A massless particle in a sum of two powers in two dimensions: local-energy bounds for a nonlocal operator

In the continuum in two dimensions (ħ = c = 1), H = |p| + V(r), where |p| = √(−∇²) and V = r³ + 15√r. Bound the lowest level E for m = 0, |m| = 1 and |m| = 3. Gaps are relative to the kinetic energy.

Bounds are rounded outwards (lower ones down, upper ones up). Gaps come from the printed numbers.

Dividing out r^|m| turns each sector into the radial problem in D = 2 + 2|m| dimensions. The kernel of |p| is negative off the diagonal, so Barta's inequality survives: E ≥ inf L, with L = V + (|p|ψ)/ψ, for any positive ψ. Take ψ = z^h Q(z), with z = a²/(a² + r²), h = (D + 1)/2 and a polynomial Q. Since z^h is the Poisson kernel, |p| acts on it by a derivative in a, and further derivatives give |p|z^(h+j) = z^h Tⱼ(z)/a, with T₀ = 2hz − 1 and Tⱼ₊₁ = Tⱼ + [Tⱼ/2 − (1 − z)(hTⱼ + zTⱼ′)]/(h + j). For each number of terms, a is chosen anew and linear programs choose Q, which is rounded to integers, and interval arithmetic proves each infimum. The tables show L at a few radii, the Ritz upper bound from the same functions, and the gap between the two bounds.

For m = 0, D = 2, and the recursion starts with T₀ = −1 + 3z, T₁ = −1/3 − 2z + 5z², T₂ = −1/5 − 3z/5 − 3z² + 7z³ and T₃ = −1/7 − 12z/35 − 6z²/7 − 4z³ + 9z⁴.
- a = 0.25 and Q = 1 give L = V + (−4 + 12z) ≥ 8, tightest at r = 0. This ψ has ⟨|p|⟩ = 4 and ⟨V⟩ ≈ 6.2846.
- a = 0.25 and Q = 4 + z give L = V + (−52 + 120z + 60z²)/(3Q) ≥ 8.4, tightest at r ≈ 0 and 0.40.
- a = 0.2 and Q = 23 − 31z + 17z² give L = V + (−241 + 1812z − 3090z² + 1785z³)/(3Q) ≥ 9.77, tightest at r ≈ 0.14 and 0.40.
- a = 0.2 and Q = 68 − 53z − 202z² + 592z³ − 600z⁴ + 220z⁵ give L ≥ 9.99, tightest at r ≈ 0.090, 0.19 and 0.41.
- With four terms the search removed under 15% of the error, so no bound is listed.
terms | L(0.04) | L(0.12) | L(0.25) | L(0.5) | L(1.2) | lower | upper | gap | lower bound's time
1 | 10.70 | 10.95 | 9.52 | 9.13 | 14.66 | 8 | 10.285 | 66% | 3 ms
2 | 11.18 | 11.10 | 9.22 | 8.70 | 14.29 | 8.4 | 10.233 | 53% | 90 ms
3 | 11.65 | 9.82 | 10.03 | 9.94 | 15.24 | 9.77 | 10.224 | 13% | 0.1 s
6 | 11.10 | 10.07 | 10.05 | 10.11 | 15.23 | 9.99 | 10.193 | 5.9% | 0.2 s
With up to eight terms Ritz reaches 10.183, which leaves a gap of 5.6% of the kinetic energy, itself about 3.44.

For |m| = 1, D = 4, and the recursion starts with T₀ = −1 + 5z, T₁ = −1/5 − 2z + 7z², T₂ = −3/35 − 3z/7 − 3z² + 9z³ and T₃ = −1/21 − 4z/21 − 2z²/3 − 4z³ + 11z⁴.
- a = 0.3 and Q = 1 give L = V + (−10 + 50z)/3 ≥ 11.7, tightest at r ≈ 0.54. This ψ has ⟨|p|⟩ = 20/3 and ⟨V⟩ ≈ 7.5255.
- a = 0.3 and Q = 4 − z give L = V + (−38 + 220z − 70z²)/(3Q) ≥ 12, tightest at r ≈ 0.54.
- a = 0.3 and Q = 16 − 27z + 15z² give L = V + (−832 + 8930z − 16380z² + 9450z³)/(21Q) ≥ 13.39, tightest at r ≈ 0.55.
- a = 0.3 and Q = 25 − 49z + 38z² − 8z³ give L = V + (−3796 + 43730z − 94850z² + 78540z³ − 18480z⁴)/(63Q) ≥ 13.44, tightest at r ≈ 0.23 and 0.53.
- a = 0.3 and Q = 115 − 173z − 184z² + 824z³ − 888z⁴ + 329z⁵ give L ≥ 13.581, tightest at r ≈ 0.28 and 0.52.
terms | L(0.08) | L(0.2) | L(0.4) | L(0.8) | L(2) | lower | upper | gap | lower bound's time
1 | 16.47 | 14.92 | 12.22 | 12.65 | 26.25 | 11.7 | 14.193 | 53% | 4 ms
2 | 15.81 | 14.85 | 12.49 | 12.90 | 26.43 | 12 | 13.761 | 37% | 70 ms
3 | 15.55 | 13.44 | 13.61 | 14.07 | 27.23 | 13.39 | 13.714 | 6.9% | 0.1 s
4 | 15.69 | 13.49 | 13.56 | 14.17 | 27.30 | 13.44 | 13.712 | 5.8% | 0.1 s
6 | 14.404 | 13.650 | 13.617 | 14.238 | 27.29 | 13.581 | 13.688 | 2.3% | 0.2 s
With up to eight terms Ritz reaches 13.682, which leaves a gap of 2.1% of the kinetic energy, itself about 4.70.

For |m| = 3, D = 8, and the recursion starts with T₀ = −1 + 9z, T₁ = −1/9 − 2z + 11z², T₂ = −1/33 − 3z/11 − 3z² + 13z³ and T₃ = −5/429 − 12z/143 − 6z²/13 − 4z³ + 15z⁴.
- a = 0.5 and Q = 1 give L = V + (−2 + 18z) ≥ 16, tightest at r = 0. This ψ has ⟨|p|⟩ = 8 and ⟨V⟩ ≈ 10.273.
- a = 0.5 and Q = 3 + 2z give L = V + (−58 + 414z + 396z²)/(9Q) ≥ 16.6, tightest at r ≈ 0 and 0.75.
- a = 0.5 and Q = 15 − 29z + 17z² give L = V + (−2434 + 37296z − 73260z² + 43758z³)/(99Q) ≥ 17.82, tightest at r ≈ 0.68.
- a = 0.5 and Q = 5 + 505z − 2206z² + 3931z³ − 3296z⁴ + 1078z⁵ give L ≥ 17.91, tightest at r ≈ 0.46 and 0.78.
- With four terms the search removed under 15% of the error, so no bound is listed.
terms | L(0.12) | L(0.3) | L(0.6) | L(1.5) | L(3) | lower | upper | gap | lower bound's time
1 | 20.22 | 19.48 | 17.21 | 21.55 | 51.47 | 16 | 18.273 | 35% | 3 ms
2 | 20.82 | 19.69 | 17.02 | 21.31 | 51.29 | 16.6 | 18.002 | 22% | 60 ms
3 | 20.92 | 18.02 | 17.86 | 22.25 | 51.93 | 17.82 | 17.995 | 2.7% | 0.1 s
6 | 21.751 | 17.971 | 17.947 | 21.066 | 48.97 | 17.91 | 17.9623 | 0.82% | 0.4 s
With up to eight terms Ritz reaches 17.9620, which leaves a gap of 0.81% of the kinetic energy, itself about 6.41.

The step from m = 0 to |m| = 1 is between 3.39 and 3.70.